Building a superpotential for a Coulomb, logarithmic and linear potential for strangeonium, one function at a time

In the continuum in three dimensions, H = −2∇² + V(r), in GeV and GeV⁻¹, for two quarks of mass 0.5, with V(r) = −0.25/r + 0.4 ln r + 0.1r. Bound the lowest level E with ℓ = 2 and with ℓ = 4 by factorizing H. Errors are relative to the kinetic energy.

Bounds are rounded outwards (lower ones down, upper ones up). Errors come from the printed numbers, unless stated otherwise; those marked "under" are worst cases, rounded up.

For ℓ = 2 and any φ(r), let A = d/dr − 3/r + φ. On reduced radial functions H = 2A†A + L, where L = V + 2(φ′ + 6φ/r − φ²), so E ≥ inf L (Barta), as A†A ≥ 0. If the solution of Au = 0 has a finite norm and energy, it gives the upper bound ⟨L⟩. Maximizing inf L is a convex problem. Of 32 candidate terms, each step adds the one that does best and can be rounded and proved in interval arithmetic, with near ties going to the shorter formula. A few of the others, picked by rank, are compared with it, using unrounded and uncertified optima. The tables give each step's bounds, L at a few radii, and the time to round and prove the lower bound. Errors are measured from the middle of the node count's interval.

1. Alone, √(2 + r) leaves an error of 6.9%. Using a constant instead would make it 2.7 times as large, and using 1/(20 + r) instead would make it 3.8 times as large. With φ = 0.18√(2 + r), L = −0.25/r − 0.1296 + 0.0352r + 2.16√(2 + r)/r + 0.4 ln r + 0.18/√(2 + r) ≥ 1.838, tightest at r ≈ 6.1. Here u = r³ exp(−0.12(2 + r)^(3/2)).
2. Adding 1/(5 + r) removes 96% of the error. That gain would be 99% as large with e^(−0.1r), 83% with √(5 + r) and under 1% with 1/r. With φ = 0.219√(2 + r) − 1.337/(5 + r), L = −0.25/r − 0.191844 + 0.004078r + 2.628√(2 + r)/r + 0.4 ln r + 0.219/√(2 + r) + 1.171212√(2 + r)/(5 + r) − 16.044/(r(5 + r)) − 0.901138/(5 + r)² ≥ 1.8741, tightest at r ≈ 6.9. Here u = r³ (5 + r)^(1.337) exp(−0.146(2 + r)^(3/2)).
3. Adding e^(−0.05r) removes 93% of the error. That gain would be 98% as large with r e^(−0.2r), 74% with 1/r and 36% with a constant. With φ = 0.2236√(2 + r) − 1.07/(5 + r) − 0.05092e^(−0.05r), φ′ = 0.1118/√(2 + r) + 1.07/(5 + r)² + 0.002546e^(−0.05r) and L ≥ 1.87551, tightest at r ≈ 6.9.
4. Adding r/√(4 + r²) removes 93% of the error. That gain would be 84% as large with 1/(20 + r). With φ = 0.2221√(2 + r) − 0.975/(5 + r) − 0.074432e^(−0.05r) + 0.0137373r/√(4 + r²), φ′ = 0.11105/√(2 + r) + 0.975/(5 + r)² + 0.0037216e^(−0.05r) + 0.0549492/(4 + r²)^(3/2) and L ≥ 1.8756123, tightest at r ≈ 3.4, 6.3 and 13.

A validated node count gives 1.875619715 < E < 1.875619716, with a kinetic energy near 0.545.
step | lower | error | upper | error | L(2) | L(4.5) | L(6.3) | L(8.5) | L(10) | time
1 | 1.838 | 6.9% | 1.8785 | 0.53% | 2.343 | 1.869 | 1.839 | 1.875 | 1.919 | 20 ms
2 | 1.8741 | 0.28% | 1.8756236 | 0.00071% | 1.8763 | 1.8764 | 1.8744 | 1.8752 | 1.8781 | 60 ms
3 | 1.87551 | 0.020% | 1.875619797 | 0.000015% | 1.87868 | 1.87556 | 1.87553 | 1.87560 | 1.87588 | 0.1 s
4 | 1.8756123 | 0.0014% | 1.8756197180 | under 6×10⁻⁷% | 1.876078 | 1.8756155 | 1.8756123 | 1.8756179 | 1.8756197 | 0.2 s

Refitting without one term multiplies the final unrounded error by 12000 (√(2 + r)), 590 (1/(5 + r)), 74 (e^(−0.05r)) and 14 (r/√(4 + r²)). At step 4 the dual optimum (uncertified), the lowest-energy distribution that these terms can't rule out, puts probabilities 0.16, 0.78 and 0.06 at r ≈ 3.3, 6.6 and 13. Its ⟨r⟩ ≈ 6.46 and ⟨V⟩ ≈ 1.33 compare with the true 6.46 and 1.33.

For ℓ = 4, L = V + 2(φ′ + 10φ/r − φ²).

1. Alone, √(2 + r) leaves an error of 4.5%. Using a constant instead would make it 2.8 times as large, and using 1/(20 + r) instead would make it 4.2 times as large. With φ = 0.17√(2 + r), L = −0.25/r − 0.1156 + 0.0422r + 3.4√(2 + r)/r + 0.4 ln r + 0.17/√(2 + r) ≥ 2.418, tightest at r ≈ 8.5. Here u = r⁵ exp(−17(2 + r)^(3/2)/150).
2. Adding e^(−0.1r) removes 98% of the error. That gain would be 99.8% as large with 1/(10 + r). With φ = 0.201√(2 + r) − 0.238e^(−0.1r), L = −0.25/r − 0.161604 + 0.019198r + 4.02√(2 + r)/r + 0.4 ln r + 0.191352√(2 + r)e^(−0.1r) − 4.76e^(−0.1r)/r + 0.0476e^(−0.1r) + 0.201/√(2 + r) − 0.113288e^(−0.2r) ≥ 2.44789, tightest at r ≈ 9.6. Here u = r⁵ exp(−0.134(2 + r)^(3/2) − 2.38e^(−0.1r)).
3. Adding r/(400 + r²) removes 96% of the error. That gain would be 97% as large with r e^(−0.0025r²). With φ = 0.2175√(2 + r) − 0.26415e^(−0.1r) − 2.3271r/(400 + r²), φ′ = 0.10875/√(2 + r) + 0.026415e^(−0.1r) + 2.3271(20 + r)(r − 20)/(400 + r²)² and L ≥ 2.448588, tightest at r ≈ 7.1 and 12.

A validated node count gives 2.448617793 < E < 2.448617795, with a kinetic energy near 0.676.
step | lower | error | upper | error | L(4) | L(7) | L(9.1) | L(12) | L(20) | time
1 | 2.418 | 4.5% | 2.4512 | 0.38% | 2.697 | 2.436 | 2.420 | 2.469 | 2.748 | 20 ms
2 | 2.44789 | 0.11% | 2.4486236 | 0.00086% | 2.44851 | 2.44838 | 2.44793 | 2.44931 | 2.4874 | 50 ms
3 | 2.448588 | 0.0044% | 2.448617820 | 3.8×10⁻⁶% | 2.45030 | 2.448589 | 2.448594 | 2.448588 | 2.44972 | 0.1 s

At step 3 the dual optimum (uncertified), the lowest-energy distribution that these terms can't rule out, puts probabilities 0.52 and 0.48 at r ≈ 7.07 and 11.6. Its ⟨r⟩ ≈ 9.24 and ⟨V⟩ ≈ 1.77 compare with the true 9.24 and 1.77.

These factorizations alone put the excitation energy between 0.572968 and 0.573006.